Three-spin clusters in a Heisenberg magnet on two triangles that share a side

Site i has spin sᵢ and spin vector Sᵢ (ħ = 1). Enclose the lowest eigenvalue E₀ of
  (a) H = S₁·S₂ + S₁·S₃ + S₂·S₃ + S₂·S₄ + S₃·S₄, with all spins 1/2
  (b) H = S₁·S₂ + S₁·S₃ + 2S₂·S₃ + S₂·S₄ + S₃·S₄, with all spins 1/2
  (c) H = 3S₁·S₂ + 3S₁·S₃ + S₂·S₃ + 3S₂·S₄ + 3S₃·S₄, with all spins 1/2
  (d) H = 4S₁·S₂ + 4S₁·S₃ + S₂·S₃ + 4S₂·S₄ + 4S₃·S₄, with all spins 1/2

(a) Giving each term its own lowest eigenvalue, E₀ ≥ −15/4. On the doublets of three spins ½, the swaps 2Sᵢ·Sⱼ + ½ act as reflections in mirrors 60° apart. So a cluster with couplings u, v, w has the levels −(u + v + w)/4 ± R/2, with R² = u² + v² + w² − uv − uw − vw, and a quartet at (u + v + w)/4. Split H into these parts:
  S₁·S₂ + S₁·S₃ has R² = 1 + 1 − 1 = 1, minimum −1
  S₂·S₃ + S₂·S₄ + S₃·S₄ has R² = 1 + 1 + 1 − 1 − 1 − 1 = 0, minimum −3/4
So E₀ ≥ −7/4 = −1.75.

For an upper bound, take the state with
  S₁ + S₄ (spin 1) and S₂ + S₃ (spin 1) coupled to spin 0, with scalar product −2
In a group of sites at its largest spin p, Sᵢ acts as sᵢ/p times the group's spin, and an inner bond gives sᵢsⱼ. This gives ⟨H⟩ = −1/2 − 1/2 + 1/4 − 1/2 − 1/2 = −7/4 = −1.75. The bounds meet, so E₀ = −7/4 = −1.75.

(b) Term by term, E₀ ≥ −9/2. Split H into these parts:
  S₁·S₂ + S₁·S₃ + S₂·S₃ has R² = 0, minimum −3/4
  S₂·S₃ + S₂·S₄ + S₃·S₄ has R² = 0, minimum −3/4
The shared terms add up: 1 + 1 = 2 for S₂·S₃. So E₀ ≥ −3/2 = −1.5.

For an upper bound, take the state with
  the singlet S₂·S₃ = −3/4
  S₁ᶻ = S₄ᶻ = 1/2
A bond between separate factors of the state gives ⟨Sᵢᶻ⟩⟨Sⱼᶻ⟩. This gives ⟨H⟩ = 2·(−3/4) = −3/2 = −1.5. The bounds meet, so E₀ = −3/2 = −1.5.

(c) Term by term, E₀ ≥ −39/4. Split H into these parts:
  3S₁·S₂ + 3S₁·S₃ has R² = 9 + 9 − 9 = 9, minimum −3
  S₂·S₃ + 3S₂·S₄ + 3S₃·S₄ has R² = 1 + 9 + 9 − 3 − 3 − 9 = 4, minimum −11/4
So E₀ ≥ −23/4 = −5.75.

For an upper bound, take the state with
  S₁ + S₄ (spin 1) and S₂ + S₃ (spin 1) coupled to spin 0, with scalar product −2
This gives ⟨H⟩ = 3·(−1/2) + 3·(−1/2) + 1/4 + 3·(−1/2) + 3·(−1/2) = −23/4 = −5.75. The bounds meet, so E₀ = −23/4 = −5.75.

(d) Term by term, E₀ ≥ −51/4. Split H into these parts:
  4S₁·S₂ + 4S₁·S₃ has R² = 16 + 16 − 16 = 16, minimum −4
  S₂·S₃ + 4S₂·S₄ + 4S₃·S₄ has R² = 1 + 16 + 16 − 4 − 4 − 16 = 9, minimum −15/4
So E₀ ≥ −31/4 = −7.75.

For an upper bound, take the state with
  S₁ + S₄ (spin 1) and S₂ + S₃ (spin 1) coupled to spin 0, with scalar product −2
This gives ⟨H⟩ = 4·(−1/2) + 4·(−1/2) + 1/4 + 4·(−1/2) + 4·(−1/2) = −31/4 = −7.75. The bounds meet, so E₀ = −31/4 = −7.75.